Grand potential of free fermions on the stacked checkerboard lattice at T = 1

The infinite stacked checkerboard lattice has sites A and B in each cell (r₁,r₂,r₃). The bonds are A–A(1,0,0), A–A(0,0,1), A–B, A–B(1,0,0), A–B(0,−1,0), A–B(1,−1,0), B–B(0,1,0), B–B(0,0,1) and their translates, where a bare letter means cell 0. Spinless fermions hop with the one-particle matrix h, whose elements are −1 on every bond, with site energies 2 measured from the chemical potential. With Boltzmann's constant 1, bound W = 1 − T ln 2 − Ω, where Ω is the grand potential per site.

Bounds are rounded outwards (lower ones down, upper ones up), and the gaps between them come from the printed numbers.

Over h's eigenvalues ε, Ω = ⟨ε⟩/2 − T⟨ln 2cosh(ε/2T)⟩. So W is the mean of g(x) = ln cosh((1/2)√x) over the spectrum of x = h². As a sum of T ln(1 + x/ν²) over Matsubara frequencies ν, g has derivatives of alternating sign. The largest absolute row sum of h is 10, so x ≤ 100.

Summing the squares in a row of hᵏ gives the diagonal of h²ᵏ.
h²: 2² + 8×1² = 12; h⁴: 12² + 2×4² + 20×2² + 16×1² = 272; h⁶: 44² + 2×33² + 4×20² + 2×19² + 18×6² + 2×4² + 40×3² + 12×2² + 24×1² = 7548; h⁸: 272² + 2×152² + 8×68² + 6×64² + 4×62² + 4×58² + 2×30² + 8×28² + 4×24² + 4×16² + 16×12² + 26×8² + 28×6² + 56×4² + 16×3² + 18×2² + 16×1² = 228096.

For k = 0, 1, …, the moments mₖ = ⟨xᵏ⟩ begin 1, 12, 272, 7548, 228096, 7203092, 233579420, 7709521776. The means of (100 − x)xᵏ begin 88, 928, 19652, 526704, 15606508, 486729780.

A Gauss, Radau or Lobatto rule replaces the spectrum by a few weighted nodes with the same moments up to order K, fixing none, one or both ends of x's range as nodes. The others are the roots of a polynomial that is orthogonal under the weight which vanishes at those ends. The rule integrates a Hermite interpolant of g, whose remainder has one sign, so rules with a node at 0 give lower bounds and the others upper bounds.
K = 1: Lobatto gives (22/25) g(0) + (3/25) g(100), so W ≥ 0.516.
   Gauss gives g(12), so W ≤ 1.070.
K = 2: Radau gives (8/17) g(0) + (9/17) g(68/3), so W ≥ 0.897.
   Radau gives (121/123) g(116/11) + (2/123) g(100) ≈ 0.953 + 0.070, so W ≤ 1.023.
K = 3: Lobatto gives 0.4418 g(0) + 0.5559 g(4913/232) + 0.002268 g(100) ≈ 0 + 0.899 + 0.010, so W ≥ 0.909.
   Gauss, from the roots of 32x² − 1071x + 4148, gives 0.6930 g(4.470) + 0.3070 g(29.00) ≈ 0.3312 + 0.6152, so W ≤ 0.947.
K = 4: Radau, from the roots of 1037x² − 42756x + 316863, gives 0.27095 g(0) + 0.50313 g(9.6868) + 0.225918 g(31.5437) ≈ 0 + 0.4561 + 0.4786, so W ≥ 0.9347.
   Radau, from the roots of 54262x² − 1757056x + 6411263, gives 0.67531 g(4.1914) + 0.3245 g(28.19) + 0.0002300 g(100) ≈ 0.3052 + 0.6381 + 0.0010, so W ≤ 0.9443.
K = 5: Lobatto, from the roots of x² − 40.2812x + 285.455, gives 0.25892 g(0) + 0.50406 g(9.1775) + 0.23699 g(31.104) + 2.7124×10⁻⁵ g(100) ≈ 0 + 0.4379 + 0.4975 + 0.0001, so W ≥ 0.9355.
   Gauss, from the roots of 85855x³ − 4379308x² + 54329499x − 108815752, gives 0.5073 g(2.471) + 0.31577 g(15.545) + 0.17694 g(32.992) ≈ 0.1428 + 0.4097 + 0.3861, so W ≤ 0.9386.

Gaps are relative to the last row's midpoint, W ≈ 0.938, and some odd K are skipped.
K | W ≥ | W ≤ | gap/W
6 | 0.93745 | 0.93839 | 0.10%
7 | 0.93751 | 0.93781 | 0.032%
8 | 0.937684 | 0.937783 | 0.011%
10 | 0.937708 | 0.937719 | 0.0012%
12 | 0.9377108 | 0.9377121 | 0.00014%
13 | 0.93771093 | 0.93771135 | 4.5×10⁻⁵%
These rules and 14 exact moments took 0.3 s. The high-temperature series begins 3/2 − 17/12 + 629/240 − 1683/280 ≈ −3.307, with growing terms from the second on. At K = 8, knowing only x ≤ 200 gives W ≤ 0.937794, and having no ceiling W ≤ 0.937805, which multiply the gap by 1.1 and 1.2.

Now reverse the hopping's sign on the A–B(1,−1,0) bonds.
h²: 2² + 8×1² = 12; h⁴: 12² + 6² + 6×4² + 13×2² + 16×1² = 344; h⁶: 56² + 38² + 2×33² + 2×29² + 2×28² + 2×18² + 14² + 8×12² + 4×7² + 10×6² + 4×5² + 2×4² + 40×3² + 6×2² + 16×1² = 13092.
The moments become 1, 12, 344, 13092, 569056, 26671692, …, first differing at m₂. With the same K for both models, it takes K = 4 to prove that this raises Ω, by W ≤ 0.9046 against the old bound, W ≥ 0.9347.